19 strictly correlated electrons in a Gaussian dot with a dome-shaped core

In the continuous plane, 19 electrons have a density ρ that is the sum of a part ∝ √(1 − r²/4) for r < 2, holding 1, and a part ∝ exp(−r²/9), holding 18. Pairs at distance d repel with w = 1/d. V is the least mean repulsion of any plan, a joint distribution of the 19 positions with density ρ.

Bounds on V are rounded outwards (lower ones down, upper ones up), and percentages come from the printed numbers unless stated otherwise.

A first bound uses only ∫r²ρ = 1·1.6 + 18·9 = 163.6. As Σ_{i<j} d² = 19Σ|r_i|² − |Σr_i|², the mean d² of the 171 pairs is at most (1/9)·163.6 ≈ 18.18, and since w is falling and convex in d², V is at least 171 times w at that d²: V ≥ 40.1.

Upper bounds. The mean number N(r) within r is 1, 2, … at r = 0.657, 0.941, 1.17, 1.37, 1.56, 1.74, 1.91, 2.11, 2.30, 2.50, 2.70, 2.92, 3.14, 3.40, 3.68, 4.02, 4.45, 5.10. Cut ρ into 1900 thin annuli of equal weight, deal them into 100 equally likely configurations, optimize each one's angles and rotate it at random. Placing electrons at N(r) = t, 1 + t, 2 + t, … for 0 < t < 1 gives V ≤ 57.250, the zigzag t, 2 − t, 2 + t, 4 − t, 4 + t, … gives 57.180, and annealing the deal gives 57.134 (11 s).

Lower bounds. Suppose w ≥ g = u(r) + u(r′) + Σ_{l≤L} K_l(r, r′) cos lθ at all radii and mutual angles θ, where each kernel K_l is positive semidefinite. Summed over all pairs and self-pairs, its term is a sum of squared multipole moments, which average at least those of ρ (zero for l > 0). So V ≥ 18∫ρu + ½∬ρρK₀ − ½Σ∫ρK_l(r, r). A semidefinite program finds g in 20 radial splines, and interval arithmetic checks it everywhere, lowering it slightly where needed. Gaps to the best plan are relative to its repulsion:
L | unknowns | V ≥ | gap | time | g at r = r′ = 2.4
0 | 210 | 39.028 | 32% | 4 s | 0.208
1 | 420 | 49.990 | 13% | 6 s | 0.294 + 0.130 cos θ
2 | 630 | 54.123 | 5.3% | 6 s | 0.345 + 0.204 cos θ + 0.067 cos 2θ
3 | 840 | 55.882 | 2.2% | 10 s | 0.378 + 0.252 cos θ + 0.107 cos 2θ + 0.036 cos 3θ
4 | 1050 | 56.643 | 0.86% | 12 s | 0.401 + 0.289 cos θ + 0.135 cos 2θ + 0.060 cos 3θ + 0.020 cos 4θ
6 | 1470 | 57.053 | 0.14% | 15 s | 0.427 + 0.331 cos θ + 0.170 cos 2θ + 0.088 cos 3θ + 0.042 cos 4θ + 0.017 cos 5θ + 0.005 cos 6θ
8 | 1890 | 57.078 | 0.098% | 20 s | 0.432 + 0.340 cos θ + 0.178 cos 2θ + 0.094 cos 3θ + 0.048 cos 4θ + 0.021 cos 5θ + 0.008 cos 6θ + 0.002 cos 7θ
12 | 2730 | 57.082 | 0.091% | 53 s | 0.432 + 0.339 cos θ + 0.177 cos 2θ + 0.094 cos 3θ + 0.047 cos 4θ + 0.021 cos 5θ + 0.008 cos 6θ + 0.002 cos 7θ
Terms of g under 0.0005 in size are left out.

So 57.082 ≤ V ≤ 57.134. What follows is uncertified. In the best plan, multipole fluctuations account for 6% of the unrounded gap (l = 1), 4% (l = 2), 5% (l = 3) and 4% (l = 4). The rest is any other l, w − g on the plan's pairs, and discretization.

The bound's derivative approximates the Kantorovich potential v = δV/δρ; a trap −v would balance the repulsion. The last three columns are averages over the best plan, for an electron at r and for the count within r:
r | N(r) | ρ | v − v(6.4) | r² × outward force | distance to nearest neighbour | count's variance
0.29 | 0.20 | 0.75 | 6.30 | 0.03 | 1.2 | 0.2
0.51 | 0.61 | 0.73 | 6.19 | 0.15 | 1.2 | 0.2
1.1 | 2.68 | 0.66 | 5.66 | 1.42 | 1.2 | 0.3
1.5 | 4.69 | 0.57 | 5.14 | 3.25 | 1.3 | 0.6
1.8 | 6.36 | 0.50 | 4.69 | 4.93 | 1.3 | 0.5
2.2 | 8.49 | 0.37 | 4.07 | 7.59 | 1.4 | 0.6
2.6 | 10.51 | 0.30 | 3.46 | 10.13 | 1.6 | 0.4
3 | 12.38 | 0.23 | 2.88 | 12.48 | 1.7 | 0.4
3.5 | 14.39 | 0.16 | 2.23 | 14.84 | 1.9 | 0.6
4.2 | 16.46 | 0.090 | 1.47 | 16.91 | 2.3 | 0.3
5.5 | 18.38 | 0.022 | 0.472 | 18.35 | 3.1 | 0.2
6.4 | 18.81 | 0.0067 | 0 | 18.60 | 3.8 | 0.2

How closely the rounded series for g follow w at r = r′ = 2.4 (rounded and not yet lowered, they can slightly exceed it):
θ | w | L = 1 | L = 2 | L = 4 | L = 12
15° | 1.596 | 0.420 | 0.600 | 0.849 | 1.008
30° | 0.805 | 0.407 | 0.555 | 0.709 | 0.763
45° | 0.544 | 0.386 | 0.489 | 0.543 | 0.545
60° | 0.417 | 0.359 | 0.414 | 0.408 | 0.415
75° | 0.342 | 0.328 | 0.340 | 0.326 | 0.342
90° | 0.295 | 0.294 | 0.278 | 0.286 | 0.294
105° | 0.263 | 0.260 | 0.234 | 0.262 | 0.263
120° | 0.241 | 0.229 | 0.210 | 0.239 | 0.241
150° | 0.216 | 0.181 | 0.202 | 0.208 | 0.215
180° | 0.208 | 0.164 | 0.208 | 0.207 | 0.208

Each program's dual is a relaxed pair distribution. In any plan 19 + 2⟨Σ_{i<j} cos lθ⟩ is a mean square, but these distributions need to keep it nonnegative only for l ≤ L:
l | L = 1 | L = 2 | L = 4 | L = 12 | plan
1 | 0.1 | 0.2 | 0.1 | 0.2 | 0.3
2 | −314 | 0.4 | 0.6 | 0.3 | 0.5
3 | 71 | −300 | 3 | 3 | 4
4 | 333 | 87 | 1.2 | 4 | 2.5
5 | −63 | 44 | −231 | 1.0 | 1.2
6 | −265 | 294 | 114 | 19 | 23